The order of levels in a quadratic-plus-quartic potential in three dimensions

(a) A particle in three dimensions has H = −∇² + V with V = 2r⁴ − r² (ħ²/2m = 1). Let E(n, ℓ) be the level with n radial nodes and angular momentum ℓ ≥ 0. Place E(1, 1) among the nodeless levels E(0, ℓ).
(b) As in (a), with V = 4r⁴ − r².
(c) As in (a), with V = 9r⁴ − r².

Bounds are rounded outwards (lower ones down, upper ones up). Percentages come from the rounded numbers as printed.

(a) Sector ℓ = 1. Writing ψ = rYf(r), with Y a spherical harmonic, makes f a radial function in 5 dimensions, with ∇²f = f″ + 4f′/r and weight r⁴. The harmonic potential V₀ = 25r²/4 has levels eₙ = (5/2)(4n + 5). Since
  V − V₀ + 33/5 = 2r⁴ − 29r²/4 + 33/5 = 2(r² − 29/16)² + 19/640 ≥ 0
min–max gives E(1, 1) ≥ 45/2 − 33/5 = 159/10.

Take φ = √r·e^(−3r²/2) and the orthogonal χ = (r² − 1)φ. Matrix elements are taken as (g, Hh) = ∫(g′h′ + Vgh). Averaging over the normalized φ², ⟨rⁿ⁺²⟩/⟨rⁿ⟩ = (n + 6)/6, so ⟨1/r²⟩ = 3/2, ⟨r²⟩ = 1, ⟨r⁴⟩ = 4/3, ⟨r⁶⟩ = 20/9 and ⟨r⁸⟩ = 40/9. Then
  (φ, Hφ) = ⟨2r⁴ + 8r² − 3 + 1/(4r²)⟩ = 8/3 + 8 − 3 + 3/8 = 193/24
  (φ, Hχ) = ⟨2r⁶ + 6r⁴ − 17r² + 17/4 − 1/(4r²)⟩ = 40/9 + 8 − 17 + 17/4 − 3/8 = −49/72
  (χ, Hχ) = ⟨2r⁸ + 4r⁶ − 29r⁴ + 129r²/4 − 11/2 + 1/(4r²)⟩ = 80/9 + 80/9 − 116/3 + 129/4 − 11/2 + 3/8 = 449/72
  ‖χ‖² = ⟨r⁴ − 2r² + 1⟩ = 4/3 − 2 + 1 = 1/3
The Ritz values solve (E − 193/24)(E − 449/24) = 2401/1728, so E(0, 1) ≤ 107/8 − √((16/3)² + 2401/1728) < 7.92 and E(1, 1) ≤ 107/8 + √((16/3)² + 2401/1728) < 18.84.

Sector ℓ = 2, where ψ = r²f(r) times a harmonic and the weight is r⁶. The state f = e^(−ar²/2) has ⟨rⁿ⁺²⟩/⟨rⁿ⟩ = (n + 7)/(2a), and kinetic energy 7a/2. So ⟨H⟩ = 7a/2 + 63/(2a²) − 7/(2a), which has a minimum near a = 2.49, and a = 5/2 gives E(0, 2) ≤ 35/4 + 126/25 − 7/5 = 1239/100 = 12.39.

Sector ℓ = 4, where ψ = r⁴f(r) times a harmonic and the weight is r¹⁰. Here H ≥ inf U with U = V + div W − W² and div W = W′ + 10W/r. For W = 3r,
  div W = 33 and W² = 9r²
  U = 2r⁴ − 10r² + 33
  U − 41/2 = 2r⁴ − 10r² + 25/2 = 2(r² − 5/2)² ≥ 0
so E(0, 4) ≥ 41/2 = 20.5.

So E(0, 2) < E(1, 1) < E(0, 4), with 15.90 ≤ E(1, 1) ≤ 18.84, a width of 27% of its numerical height above E(0, 1). These bounds don't place E(0, 3). Numerically (uncertified), E(1, 1) ≈ 18.681, E(0, 1) ≈ 7.863, E(0, 2) ≈ 12.267, E(0, 3) ≈ 17.138 and E(0, 4) ≈ 22.402.

(b) Sector ℓ = 1. Writing ψ = rYf(r), with Y a spherical harmonic, makes f a radial function in 5 dimensions, with ∇²f = f″ + 4f′/r and weight r⁴. Let ξ = P exp(−∫W dr) have one node. States that vanish at ξ's node form a subspace of codimension one, on which Barta's argument works on each side, so E(1, 1) ≥ inf U with U = Hξ/ξ = V + div W − W² + (2WP′ − ∇²P)/P and div W = W′ + 4W/r. W is chosen to cancel the pole, and primes mean d/dr. Take P = r² − 3/4 and W = 10r/3. Then
  2WP′ − ∇²P = 40r²/3 − 10 = (40/3)(r² − 3/4)
  V + div W − W² = 4r⁴ − 109r²/9 + 50/3
  U = 4r⁴ − 109r²/9 + 30
  U − 104/5 = 4r⁴ − 109r²/9 + 46/5 = 4(r² − 109/72)² + 211/6480 ≥ 0
so E(1, 1) ≥ 104/5 = 20.8.

Take φ = √r·e^(−2r²) and the orthogonal χ = (r² − 3/4)φ. Averaging over the normalized φ², ⟨rⁿ⁺²⟩/⟨rⁿ⟩ = (n + 6)/8, so ⟨1/r²⟩ = 2, ⟨r²⟩ = 3/4, ⟨r⁴⟩ = 3/4, ⟨r⁶⟩ = 15/16 and ⟨r⁸⟩ = 45/32. Then
  (φ, Hφ) = ⟨4r⁴ + 15r² − 4 + 1/(4r²)⟩ = 3 + 45/4 − 4 + 1/2 = 43/4
  (φ, Hχ) = ⟨4r⁶ + 12r⁴ − 93r²/4 + 17/4 − 3/(16r²)⟩ = 15/4 + 9 − 279/16 + 17/4 − 3/8 = −13/16
  (χ, Hχ) = ⟨4r⁸ + 9r⁶ − 161r⁴/4 + 523r²/16 − 33/8 + 9/(64r²)⟩ = 45/8 + 135/16 − 483/16 + 1569/64 − 33/8 + 9/32 = 291/64
  ‖χ‖² = ⟨r⁴ − 3r²/2 + 9/16⟩ = 3/4 − 9/8 + 9/16 = 3/16
The Ritz values solve (E − 43/4)(E − 97/4) = 169/48, so E(0, 1) ≤ 35/2 − √((27/4)² + 169/48) = 35/2 − √1767/6 < 10.50 and E(1, 1) ≤ 35/2 + √((27/4)² + 169/48) = 35/2 + √1767/6 < 24.51.

Sector ℓ = 2, where ψ = r²f(r) times a harmonic and the weight is r⁶. The state f = e^(−ar²/2) has ⟨rⁿ⁺²⟩/⟨rⁿ⟩ = (n + 7)/(2a), and kinetic energy 7a/2. So ⟨H⟩ = 7a/2 + 63/a² − 7/(2a), which has a minimum near a = 3.20, and a = 3 gives E(0, 2) ≤ 21/2 + 7 − 7/6 = 49/3 < 16.34.

Sector ℓ = 4, where ψ = r⁴f(r) times a harmonic and the weight is r¹⁰. Here H ≥ inf U with U = V + div W − W² and div W = W′ + 10W/r. For W = 38r/11,
  div W = 38 and W² = 1444r²/121
  U = 4r⁴ − 1565r²/121 + 38
  U − 137/5 = 4r⁴ − 1565r²/121 + 53/5 = 4(r² − 13/8)² + 8r²/121 + 3/80 ≥ 0
so E(0, 4) ≥ 137/5 = 27.4.

So E(0, 2) < E(1, 1) < E(0, 4), with 20.80 ≤ E(1, 1) ≤ 24.51, a width of 27% of its numerical height above E(0, 1). These bounds don't place E(0, 3). Numerically (uncertified), E(1, 1) ≈ 24.253, E(0, 1) ≈ 10.427, E(0, 2) ≈ 16.116, E(0, 3) ≈ 22.379 and E(0, 4) ≈ 29.130.

(c) Sector ℓ = 1. Writing ψ = rYf(r), with Y a spherical harmonic, makes f a radial function in 5 dimensions, with ∇²f = f″ + 4f′/r and weight r⁴. The harmonic potential V₀ = 16r² has levels eₙ = 4(4n + 5). Since
  V − V₀ + 65/8 = 9r⁴ − 17r² + 65/8 = 9(r² − 17/18)² + 7/72 ≥ 0
min–max gives E(1, 1) ≥ 36 − 65/8 = 223/8.

Take φ = √r·e^(−5r²/2) and the orthogonal χ = (r² − 3/5)φ. Averaging over the normalized φ², ⟨rⁿ⁺²⟩/⟨rⁿ⟩ = (n + 6)/10, so ⟨1/r²⟩ = 5/2, ⟨r²⟩ = 3/5, ⟨r⁴⟩ = 12/25, ⟨r⁶⟩ = 12/25 and ⟨r⁸⟩ = 72/125. Then
  (φ, Hφ) = ⟨9r⁴ + 24r² − 5 + 1/(4r²)⟩ = 108/25 + 72/5 − 5 + 5/8 = 2869/200
  (φ, Hχ) = ⟨9r⁶ + 93r⁴/5 − 147r²/5 + 17/4 − 3/(20r²)⟩ = 108/25 + 1116/125 − 441/25 + 17/4 − 3/8 = −517/1000
  (χ, Hχ) = ⟨9r⁸ + 66r⁶/5 − 1264r⁴/25 + 3289r²/100 − 33/10 + 9/(100r²)⟩ = 648/125 + 792/125 − 15168/625 + 9867/500 − 33/10 + 9/40 = 19551/5000
  ‖χ‖² = ⟨r⁴ − 6r²/5 + 9/25⟩ = 12/25 − 18/25 + 9/25 = 3/25
The Ritz values solve (E − 2869/200)(E − 6517/200) = 267289/120000, so E(0, 1) ≤ 4693/200 − √((228/25)² + 267289/120000) < 14.23 and E(1, 1) ≤ 4693/200 + √((228/25)² + 267289/120000) < 32.71.

Sector ℓ = 2, where ψ = r²f(r) times a harmonic and the weight is r⁶. The state f = e^(−ar²/2) has ⟨rⁿ⁺²⟩/⟨rⁿ⟩ = (n + 7)/(2a), and kinetic energy 7a/2. So ⟨H⟩ = 7a/2 + 567/(4a²) − 7/(2a), which has a minimum near a = 4.25, and a = 4 gives E(0, 2) ≤ 14 + 567/64 − 7/8 = 1407/64 < 21.99.

Sector ℓ = 4, where ψ = r⁴f(r) times a harmonic and the weight is r¹⁰. Here H ≥ inf U with U = V + div W − W² and div W = W′ + 10W/r. For W = 5r,
  div W = 55 and W² = 25r²
  U = 9r⁴ − 26r² + 55
  U − 326/9 = 9r⁴ − 26r² + 169/9 = 9(r² − 13/9)² ≥ 0
so E(0, 4) ≥ 326/9 > 36.22.

So E(0, 2) < E(1, 1) < E(0, 4), with 27.87 ≤ E(1, 1) ≤ 32.71, a width of 26% of its numerical height above E(0, 1). These bounds don't place E(0, 3). Numerically (uncertified), E(1, 1) ≈ 32.440, E(0, 1) ≈ 14.138, E(0, 2) ≈ 21.723, E(0, 3) ≈ 30.048 and E(0, 4) ≈ 39.003.